A sum of squares for the transverse-field Ising model on the complete graph of five sites

Each site has a spin ½ with Pauli matrices X, Y, Z, and a string is a product of these. Enclose the lowest eigenvalue E₀ of
  (a) H = −Z₁Z₂ − 2Z₁Z₃ − Z₁Z₄ − 2Z₁Z₅ − Z₂Z₃ − 2Z₂Z₄ − 2Z₂Z₅ − 2Z₃Z₄ − Z₃Z₅ − Z₄Z₅ − 4X₁ − 4X₂ − 4X₃ − 4X₄ − 4X₅
  (b) H = −Z₁Z₂ − Z₁Z₃ − Z₁Z₄ − Z₁Z₅ − Z₂Z₃ − Z₂Z₄ − Z₂Z₅ − Z₃Z₄ − Z₃Z₅ − Z₄Z₅ − 3X₁ − 3X₂ − 3X₃ − 3X₄ − 3X₅
  (c) H = 4Z₁Z₂ + 4Z₁Z₃ + 4Z₁Z₄ + 4Z₁Z₅ + 4Z₂Z₃ + 4Z₂Z₄ + 4Z₂Z₅ + 4Z₃Z₄ + 4Z₃Z₅ + 4Z₄Z₅ − 5X₁ − 4X₂ − 5X₃ − 5X₄ − 5X₅

Bounds are rounded outwards (lower ones down, upper ones up). Unless stated otherwise, percentages come from the rounded numbers as printed.

(a) Giving each term its own lowest eigenvalue, E₀ ≥ −35. The aim is to write the energy as a constant plus squares A†A, whose means cannot be negative. H is unchanged by the site permutations (1 2 3 5 4) and (1 2)(3 4). Average the ground state over the group that these generate, and write ≃ between operators that then have equal means. Then H ≃ −5Z₁Z₂ − 10Z₁Z₃ − 20X₁. In A†A, two strings with real coefficients leave a cross term only if they commute, and a relative factor i reverses that. Take
  A₁ = 11 − 2Z₁Z₂ − 2Z₁Z₃ − 2Z₁Z₄ − 4Z₁Z₅ − 9X₁
    A₁² = 230 − 44Z₁Z₂ − 44Z₁Z₃ − 44Z₁Z₄ − 88Z₁Z₅ − 198X₁ + 8Z₂Z₃ + 8Z₂Z₄ + 16Z₂Z₅ + 8Z₃Z₄ + 16Z₃Z₅ + 16Z₄Z₅ ≃ 230 − 48Z₁Z₂ − 100Z₁Z₃ − 198X₁
Let W = A₁², and compare it with the energy term by term:
operator | coefficient in W | in 10H
Z₁Z₂ | −48 | −50
Z₁Z₃ | −100 | −100
X₁ | −198 | −200
1 | 230 | 0
So 10H ≃ W − 230 − 2Z₁Z₂ − 2X₁. As ⟨W⟩ ≥ 0 and no string's mean exceeds 1 in size, E₀ ≥ (−230 − 2 − 2)/10 = −117/5 = −23.4.

For an upper bound, take these blocks side by side (unnormalized, with Z = 1 on ↑):
  5|↑⟩ + 2|↓⟩ on site 1, with ⟨X₁⟩ = 20/29, ⟨Z₁⟩ = 21/29
  5|↑↑⟩ + 2|↑↓⟩ + 2|↓↑⟩ + |↓↓⟩ on sites 2 and 5, with ⟨X₂⟩ = ⟨Z₂⟩ = ⟨X₅⟩ = ⟨Z₅⟩ = 12/17, ⟨Z₂Z₅⟩ = 9/17
  5|↑↑⟩ + 2|↑↓⟩ + 2|↓↑⟩ + |↓↓⟩ on sites 3 and 4, with ⟨X₃⟩ = ⟨Z₃⟩ = ⟨X₄⟩ = ⟨Z₄⟩ = 12/17, ⟨Z₃Z₄⟩ = 9/17
A term's mean is the product of its parts' means in the blocks. This gives ⟨H⟩ = −(21/29)·(12/17) − 2·(21/29)·(12/17) − (21/29)·(12/17) − 2·(21/29)·(12/17) − (12/17)·(12/17) − 2·(12/17)·(12/17) − 2·(9/17) − 2·(9/17) − (12/17)·(12/17) − (12/17)·(12/17) − 4·(20/29) − 4·(12/17) − 4·(12/17) − 4·(12/17) − 4·(12/17) ≤ −21.7286.

Hence −23.4 ≤ E₀ ≤ −21.7286, a gap of 7.7% of the trial energy's depth below the spectrum's mean (at 0). Numerically (uncertified) E₀ ≈ −22.7526, so the upper bound has 61% of the slack.

(b) Term by term, E₀ ≥ −25. H is unchanged by the site permutations (1 2 3 4 5) and (1 2). Average the ground state over the group that these generate, and write ≃ between operators that then have equal means. Then H ≃ −10Z₁Z₂ − 15X₁. Take
  A₁ = 9 − 2Z₁Z₂ − 2Z₂Z₃ − 2Z₂Z₅ − 8X₂ + iY₁Z₄ − iY₂Z₄ + iY₃Z₄ + iZ₄Y₅
    A₁†A₁ = 161 − 36Z₁Z₂ − 36Z₂Z₃ − 36Z₂Z₅ − 144X₂ + 8Z₁Z₃ + 8Z₁Z₅ − 4X₁Z₂Z₄ + 4Z₁X₂Z₄ + 8Z₃Z₅ + 4X₂Z₃Z₄ − 4Z₂X₃Z₄ + 4X₂Z₄Z₅ − 4Z₂Z₄X₅ − 16Z₂Z₄ − 2Y₁Y₂ + 2Y₁Y₃ + 2Y₁Y₅ − 2Y₂Y₃ − 2Y₂Y₅ + 2Y₃Y₅ ≃ 161 − 100Z₁Z₂ − 144X₁
Let W = A₁†A₁:
operator | in W | in 10H
Z₁Z₂ | −100 | −100
X₁ | −144 | −150
1 | 161 | 0
So 10H ≃ W − 161 − 6X₁. Thus E₀ ≥ (−161 − 6)/10 = −167/10 = −16.7.

For an upper bound, take these blocks side by side:
  |↑↑↑⟩ + |↑↑↓⟩ + |↑↓↑⟩ + 2|↑↓↓⟩ + |↓↑↑⟩ + 2|↓↑↓⟩ + 2|↓↓↑⟩ + 5|↓↓↓⟩ on sites 1, 2 and 5, with ⟨X₁⟩ = ⟨X₂⟩ = ⟨X₅⟩ = 30/41, ⟨Z₁⟩ = ⟨Z₂⟩ = ⟨Z₅⟩ = −27/41, ⟨Z₁Z₂⟩ = ⟨Z₁Z₅⟩ = ⟨Z₂Z₅⟩ = 21/41
  |↑↑⟩ + 2|↑↓⟩ + 2|↓↑⟩ + 5|↓↓⟩ on sites 3 and 4, with ⟨X₃⟩ = ⟨X₄⟩ = 12/17, ⟨Z₃⟩ = ⟨Z₄⟩ = −12/17, ⟨Z₃Z₄⟩ = 9/17
This gives ⟨H⟩ = −21/41 − (−27/41)·(−12/17) − (−27/41)·(−12/17) − 21/41 − (−27/41)·(−12/17) − (−27/41)·(−12/17) − 21/41 − 9/17 − (−12/17)·(−27/41) − (−12/17)·(−27/41) − 3·(30/41) − 3·(30/41) − 3·(12/17) − 3·(12/17) − 3·(30/41) ≤ −15.6757.

Hence −16.7 ≤ E₀ ≤ −15.6757, a gap of 6.5% of the trial energy's depth below the spectrum's mean (at 0). Numerically E₀ ≈ −16.5007, so the upper bound has 81% of the slack.

(c) Term by term, E₀ ≥ −64. H is unchanged by the site permutations (1 3 4 5) and (1 3). Average the ground state over the group that these generate, and write ≃ between operators that then have equal means. Then H ≃ 16Z₁Z₂ + 24Z₁Z₃ − 20X₁ − 4X₂. Take
  A₁ = 6 − 6X₃ + 2iY₂Z₃ + iZ₁Y₃ + iY₃Z₄ + iY₃Z₅
    A₁†A₁ = 79 − 72X₃ − 24Y₂Y₃ + 12Z₁Z₃ + 12Z₃Z₄ + 12Z₃Z₅ + 2Z₁Z₄ + 2Z₁Z₅ + 2Z₄Z₅ ≃ 79 − 72X₁ − 24Y₁Y₂ + 42Z₁Z₃
  A₂ = 5Z₁ + 4Z₂ + 2Z₃ + 2Z₄ + 3Z₅ − 4iY₁ − 3iY₂
    A₂†A₂ = 83 + 40Z₁Z₂ + 20Z₁Z₃ + 20Z₁Z₄ + 30Z₁Z₅ − 40X₁ + 16Z₂Z₃ + 16Z₂Z₄ + 24Z₂Z₅ − 24X₂ + 8Z₃Z₄ + 12Z₃Z₅ + 12Z₄Z₅ + 24Y₁Y₂ ≃ 83 + 96Z₁Z₂ + 102Z₁Z₃ − 40X₁ − 24X₂ + 24Y₁Y₂
Let W = A₁†A₁ + A₂†A₂:
operator | in W | in 6H
Z₁Z₂ | 96 | 96
Z₁Z₃ | 42 + 102 = 144 | 144
X₁ | −72 − 40 = −112 | −120
X₂ | −24 | −24
Y₁Y₂ | −24 + 24 = 0 | 0
1 | 79 + 83 = 162 | 0
So 6H ≃ W − 162 − 8X₁. Thus E₀ ≥ (−162 − 8)/6 = −85/3 ≥ −28.3334.

For an upper bound, take these blocks side by side:
  |↑↑↑⟩ + 2|↑↑↓⟩ + 2|↑↓↑⟩ + 2|↑↓↓⟩ + 2|↓↑↑⟩ + 2|↓↑↓⟩ + 2|↓↓↑⟩ + |↓↓↓⟩ on sites 1, 2 and 5, with ⟨X₁⟩ = ⟨X₂⟩ = ⟨X₅⟩ = 12/13, ⟨Z₁⟩ = ⟨Z₂⟩ = ⟨Z₅⟩ = 0, ⟨Z₁Z₂⟩ = ⟨Z₁Z₅⟩ = ⟨Z₂Z₅⟩ = −3/13
  2|↑↑⟩ + 3|↑↓⟩ + 3|↓↑⟩ + 2|↓↓⟩ on sites 3 and 4, with ⟨X₃⟩ = ⟨X₄⟩ = 12/13, ⟨Z₃⟩ = ⟨Z₄⟩ = 0, ⟨Z₃Z₄⟩ = −5/13
This gives ⟨H⟩ = 4·(−3/13) + 4·(−3/13) + 4·(−3/13) + 4·(−5/13) − 5·(12/13) − 4·(12/13) − 5·(12/13) − 5·(12/13) − 5·(12/13) = −344/13 ≤ −26.4615.

Hence −28.3334 ≤ E₀ ≤ −26.4615, a gap of 7.1% of the trial energy's depth below the spectrum's mean (at 0). Numerically E₀ ≈ −27.8079, so the upper bound has 72% of the slack. Of the unrounded lower bound's slack in the ground state, in shares rounded to add up, the squares in turn hold 19%, 62%, and the leftover terms 19%.